Weighted clusters for a compass–Heisenberg-type model on the kagome lattice with bonds across the hexagons, K = (1, 1), J = 0.3

Spins 1/2 with Pauli matrices σ = (X, Y, Z) sit on the infinite kagome lattice with bonds across the hexagons. Its 2D cell has three sites (A1 to A3), and A2(1,−1) is A2 shifted by (1,−1) cells. Each cell's nine bonds form two symmetry classes:
class 1, K₁ = 1: x-bonds A1–A2, A1–A2(1,−1), A1–A3, A1–A3(0,−1), A2–A3, A2–A3(−1,0) (making a connected net)
class 2, K₂ = 1: y-bonds A1–A1(1,0), A2–A2(0,1), A3–A3(1,−1) (diameters of the hexagons, making chains)
H = Σ K σᵞᵢσᵞⱼ + J Σ σᵢ·σⱼ counts each bond once, with J = 0.3. Here γ is the bond's own axis. Bound the ground-state energy per site, e.

Bounds are rounded outwards (lower ones down, upper ones up). Unless stated otherwise, gaps and percentages come from the printed numbers.

Let k₁, k₂ be the means of ⟨σᵞσᵞ⟩ over each class and c₁, c₂ those of ⟨σ·σ⟩ over each class. Then e = 2k₁ + k₂ + 0.6 c₁ + 0.3 c₂. One bond is diagonal in Bell states, with levels −1.9, −0.7, 1.3, 1.3. Term by term, e ≥ −3 × 1.9 = −5.7000.

Any state bounds e from above. These repeat a unit along the given cell vectors, perhaps with commuting or disjoint gates on top, so that interval arithmetic can evaluate them on the infinite lattice.
optimized unit | repeated by | e ≤
twelve unentangled spins | (2,0) (0,2) | −1.5753
twelve spins with 36 commuting gates exp(−iθSᶻSᶻ), one a bond, in local axes | (2,0) (0,2) | −1.8169
one 12-site cluster | (2,0) (0,2) | −1.7678
one 12-site cluster joined by three 4-site gates | (2,0) (0,2) | −1.8360

For Anderson's cluster bound, spread one cell's total couplings, 6 for k₁, 3 for k₂, 1.8 for c₁ and 0.9 for c₂, over the matching terms in a cluster, to make an operator W. Averaged over its symmetry copies, ⟨W⟩ = 3e in the ground state, so e ≥ λ/3 for its lowest eigenvalue λ. The weights can be tuned, and other terms added with weights that cancel over equivalent places, since neither changes that average. These are six of 48 clusters tried with tuned weights, each the best trade-off of bound and simplicity in its size range, except II, picked as a weaker contrast:
I, a class-1 bond with one of its nine neighbours and two further sites: A1, A2, A3, A3(1,−1), A3(−1,1)
II, a square with two of its twelve neighbours: A1, A2, A2(0,−1), A1(−1,0), A3(−1,0), A3(0,−1)
III, A1 with its six neighbours: A1, A1(1,0), A1(−1,0), A2, A3, A3(0,−1), A2(1,−1)
IV, A1 with its six neighbours and two further sites: A1, A2, A3, A2(1,−1), A3(0,−1), A1(−1,0), A2(0,−1), A1(1,0), A2(1,0)
V, a square with seven of its eleven neighbours: A1, A2, A2(0,−1), A3(0,−1), A2(1,−1), A1(−1,0), A3(−1,0), A3, A1(0,−1), A1(1,0), A3(1,−2)
VI, a square with nine of its eleven neighbours: A1, A2, A2(0,−1), A3(0,−1), A2(1,−1), A1(−1,0), A3(−1,0), A3, A1(0,−1), A1(−1,1), A3(−1,−1), A1(1,0), A3(1,−2)

The table has certified lower bounds on e, with the number of free weights in brackets. The gap is from a row's best bound to the best trial state's energy, relative to that energy's magnitude, 1.8360.
cluster | sites | bonds by class | equal weights | tuned weights | added pair terms | added four-site terms | gap | seconds
I | 5 | 3+2 | −2.6929 | −2.3488 (2) | −2.2969 (4) | none free | 25% | <0.1
II | 6 | 6+3 | −3.4097 | none free | none free | none free | 86% | <0.1
III | 7 | 6+2 | −2.6929 | −2.2180 (2) | −2.1738 (7) | none free | 18% | 0.3
IV | 9 | 10+4 | −2.5492 | −2.1803 (10) | −2.1121 (41) | not run | 15% | 1
V | 11 | 12+5 | −2.3661 | −2.1251 (16) | −2.0781 (71) | not run | 13% | 9
VI | 13 | 16+5 | −2.2640 | −2.0988 (20) | not run | not run | 14% | 17
On V, tuned weights close 45% of the gap from −2.3661 and added pair terms 8.9%. The 5 sites of I beat the 6 of II by 1.1128.

Number the sites of IV from 1 to 9. Each row's terms share its weight evenly.
for | terms | equal weight | mean in a ground state of that W | tuned weight
k₁ | 1–2, 1–4 | 1.2 | −0.123 | 2.36
k₁ | 1–3, 1–5 | 1.2 | −0.123 | 1.99
k₁ | 2–3, 4–5 | 1.2 | −0.606 | 1.39
k₁ | 3–9, 5–7 | 1.2 | −0.686 | 0
k₁ | 6–7, 8–9 | 1.2 | −0.506 | 0.26
k₂ | 1–6, 1–8 | 1.5 | −0.728 | 2.25
k₂ | 2–7, 4–9 | 1.5 | −0.592 | 0.75
c₁ | 1–2, 1–4 | 0.36 | −0.451 | 0.67
c₁ | 1–3, 1–5 | 0.36 | −0.312 | 0.67
c₁ | 2–3, 4–5 | 0.36 | −1.440 | 0.41
c₁ | 3–9, 5–7 | 0.36 | −1.527 | 0.05
c₁ | 6–7, 8–9 | 0.36 | −1.109 | 0
c₂ | 1–6, 1–8 | 0.45 | −1.483 | 0.88
c₂ | 2–7, 4–9 | 0.45 | −1.793 | 0.02
Equal weights let k₁ be −0.686 on 3–9 but −0.123 on the equivalent 1–2. Tuning gives these two terms the weights 0 and 1.2, and both means become −0.274 in a mixture of the tuned W's lowest states. With these rounded weights, interval Cholesky factorization proves W ≥ −6.5441, so e ≥ −2.1814. The table's −2.1803 comes from a separate certificate, with the weights tuned to seven decimals.

That optimum still tells apart operators that the lattice makes equivalent. Added terms equalize the sets (a), (b) and (c) in turn, each the best of up to four tried, using nine of the 31 further free weights.
set | added terms | mean just before its turn | weight
(a) | Z₁Z₂, Z₁Z₄ | −0.133 | 0.302
(a) | Z₁Z₃, Z₁Z₅ | −0.125 | −0.213
(a) | Z₂Z₃, Z₄Z₅ | −0.309 | −0.658
(a) | Z₅Z₇, Z₃Z₉ | −0.105 | 0.097
(a) | Z₆Z₇, Z₈Z₉ | −0.080 | 0.472
(b) | X₄X₆, X₂X₈ | 0.184 | 0.131
(b) | X₃X₆, X₅X₈ | 0.228 | 0.056
(b) | X₃X₇, X₅X₉ | 0.018 | −0.187
(c) | Y₁Y₇, Y₁Y₉ | 0.185 | −0.403
(c) | Y₂Y₅, Y₃Y₄ | 0.229 | 0.013
(c) | Y₂Y₆, Y₄Y₈ | 0.259 | 0.09
(c) | Y₅Y₆, Y₃Y₈ | 0.270 | 0.3
The 14 earlier weights are now 2.366, 1.9, 1.023, 0.03, 0.681, 2.45, 0.55, 0.593, 0.918, 0.603, 0.016, −0.33, 0.924, −0.024. With this rounding, W ≥ −6.4150, so e ≥ −2.1384, a gain of 0.043. With unrounded weights, the three steps bring 77.3%, 9.4% and 13.3% of the gain. The table's −2.1121 comes from a separate certificate, with all 41 free weights tuned to seven decimals.

The best lower bound is the table's entry for V with added pair terms, whose certificate isn't printed. So −2.0781 ≤ e ≤ −1.8360, which is 0.2607 to 0.5028 below the unentangled state's −1.5753. Diagonalizing 15 sites with periods (2,−3) (1,1) gives an uncertified −1.6736, which the upper bound rules out for the infinite lattice.
uncertified mean | optimum of cluster V | best trial state | difference × coefficient in e
k₁ | −0.2612 | −0.1828 | 0.1568
k₂ | −0.7133 | −0.7924 | −0.0791
c₁ | −0.6674 | −0.5700 | 0.0584
c₂ | −1.4727 | −1.1202 | 0.1058
The last column adds up to 0.2419, which differs from cluster V's gap of 0.2421 owing to rounding.

Retuning cluster V, without added terms, at other values of J gives these bounds, beside its uncertified means:
J | e ≥ | k₁ | k₂ | c₁ | c₂
−0.3 | −1.4643 | −0.24 | −0.50 | 0.56 | 0.46
−0.1 | −1.2929 | −0.26 | −0.75 | 0.21 | −0.17
0.1 | −1.5638 | −0.26 | −0.77 | −0.66 | −1.34
0.5 | −2.7130 | −0.26 | −0.70 | −0.72 | −1.53
0.7 | −3.3115 | −0.26 | −0.68 | −0.73 | −1.56
1.1 | −4.5223 | −0.26 | −0.66 | −0.73 | −1.58
Used as a trial state at another J, the original ground state has energy e + (2c₁ + c₂)(J − 0.3), which can't be below that row's bound. Since e ≤ −1.8360, J = 1.1 gives 2c₁ + c₂ ≥ (−4.5223 + 1.8360)/0.8 ≥ −3.358 and J = 0.1 gives 2c₁ + c₂ ≤ (−1.5638 + 1.8360)/(−0.2) ≤ −1.361.